Exactly solvable pieces for the spin-3/2 Heisenberg model on the simplex-decorated hyperoctagon lattice, J = (1/4, 1)

Spins 3/2 sit on the infinite hyperoctagon lattice with every site replaced by a fully connected group of sites, one for each of its bonds. Its 3D cell has twelve sites (A1 to A12), and A11(0,0,1) is A11 shifted by (0,0,1) cells. Each cell's 18 bonds form two symmetry classes:
class 1, J₁ = 1/4: A1–A9, A1–A11, A2–A3, A2–A4, A3–A4, A5–A7, A5–A8, A6–A10, A6–A12, A7–A8, A9–A11, A10–A12 (making triangles)
class 2, J₂ = 1: A1–A2, A3–A5, A4–A6, A7–A11(0,0,1), A8–A10(−1,0,0), A9–A12(0,1,0) (making dimers)
H = Σ J Sᵢ·Sⱼ counts each bond once, with ħ = 1. Bound the ground-state energy per site, e.

Decimal bounds are rounded outwards (lower ones down, upper ones up). Gaps and percentages come from the printed numbers.

Let cₖ be the mean of ⟨S·S⟩ over class k. The classes have 1 and 1/2 bonds per site, so e = (1/4)c₁ + (1/2)c₂. An operator inequality on a small piece, averaged over its symmetry copies, constrains c₁ and c₂ in any state. Minimizing e under such constraints gives a lower bound. A piece's sites are numbered as listed, and a sum of spins shares its letter with its quantum number.

Single bonds allow −15/4 ≤ c₁, c₂ ≤ 9/4, so e ≥ −45/16, with the optimum c = (−15/4, −15/4).

Stars.
(a) On the two-arm star {A1, A2, A9}, K = S₂+S₃ and T = S₁+K give S₁·K = (1/2)T(T+1) − (1/2)K(K+1) − 15/8, with minimum −6 at (K, T) = (3, 3/2) (next −9/2 at (2, 1/2), then −7/2 at (3, 5/2)). Its bonds 1–3 (class 1) and 1–2 (class 2) give c₁ + c₂ ≥ −6, which the last optimum's −15/2 violates.
By c₂ ≥ −15/4 and (a), e = (1/4)c₂ + (1/4)(c₁ + c₂) ≥ −15/16 − 3/2 = −39/16, now at c = (−9/4, −15/4).

Simplices.
(b) On the triangle {A1, A9, A11}, T = S₁+S₂+S₃ gives S₁·S₂ + S₁·S₃ + S₂·S₃ = (1/2)T(T+1) − 45/8, with minimum −21/4 at T = 1/2 (next −15/4 at 3/2, then −5/4 at 5/2). Its three bonds of class 1 give 3c₁ ≥ −21/4, which the last optimum's −27/4 violates.
By c₂ ≥ −15/4 and (b), e = (1/2)c₂ + (1/12)(3c₁) ≥ −15/8 − 7/16 = −37/16, now at c = (−7/4, −15/4).

Pieces with weighted inner bonds.
(c) On the tailed triangle {A1, A2, A9, A11}, K = S₃+S₄, L = S₂+K and T = S₁+L give 4S₁·L + 3S₃·S₄ = 2T(T+1) − 2L(L+1) + (3/2)K(K+1) − 75/4, with minimum −117/4 at (K, L, T) = (1, 5/2, 1) and (2, 7/2, 2) (next −105/4 at (0, 3/2, 0) and (3, 9/2, 3)). Its bonds 1–3, 1–4, 3–4 (class 1) and 1–2 (class 2), counted with their weights, give 11c₁ + 4c₂ ≥ −117/4, which the last optimum's −137/4 violates.
By c₂ ≥ −15/4 and (c), e = (9/22)c₂ + (1/44)(11c₁ + 4c₂) ≥ −135/88 − 117/176 = −387/176, now at c = (−57/44, −15/4).

Trial states give upper bounds.
Point the spins in a plane, with A1 at 0°, A2 at 180°, A3 at 55°, A4 at 295°, A5 at 235°, A6 at 115°, A7 at 105°, A8 at 345°, A9 at 235°, A10 at 235°, A11 at 115°, A12 at 345°, and turn them by 70°, 70° and 170° per cell along the three axes. Then c₁ = (3/8)cos 110° + (3/8)cos 115° + (3/4)cos 120° + (3/8)cos 125° + (3/8)cos 130° and c₂ = (9/4)cos 180°, so e ≤ −1.4044.
Or isolate the bonds {A1, A2}, {A3, A5}, {A4, A6}, {A7, A11(0,0,1)}, {A8, A10(−1,0,0)} and {A9, A12(0,1,0)}, repeated in every cell. Rotation-averaged ground states make all other bonds vanish. So e ≤ (−6 × 15/4)/12 = −15/8 = −1.875.

Each row keeps the pieces above it, except in the last column. Gaps run from the exact fractions above to the −15/8 of the product of pieces, relative to its magnitude.
pieces added | inequalities kept for these pieces (the strongest for each left side) | e ≥ | gap | e ≥ from these and single bonds
single bonds | 4 | −2.8125 | 50% | −2.8125
stars | 3 | −2.4375 | 30% | −2.4375
simplices | 1 | −2.3125 | 23% | −2.3125
pieces with weighted inner bonds | 8 | −2.1989 | 17% | −2.1989
Of the inequalities kept in all rows together, nine aren't printed above, as no bound in the table needs them.

So −2.1989 ≤ e ≤ −1.8750. The product of pieces, with c = (0, −15/4), leaves slack 0 in c₂ ≥ −15/4 and 57/4 in (c). Multiplied by 9/22 and 1/44, that is 0% and 100% of the gap of 57/176. With e ≤ −15/8, the inequalities above force −1.584 ≤ c₁ ≤ 0.000; c₂ ≤ −2.958. Separable pairs have c₂ ≥ −9/4, so there are entangled bonds in class 2.

Varying J₁ alone needs no new inequality. The bound is then a broken line:
J₁ | optimal c | e ≥
0 to 11/8 | (−57/44, −15/4) | −15/8 − (57/44)J₁
11/8 to 2 | (−7/4, −5/2) | −5/4 − (7/4)J₁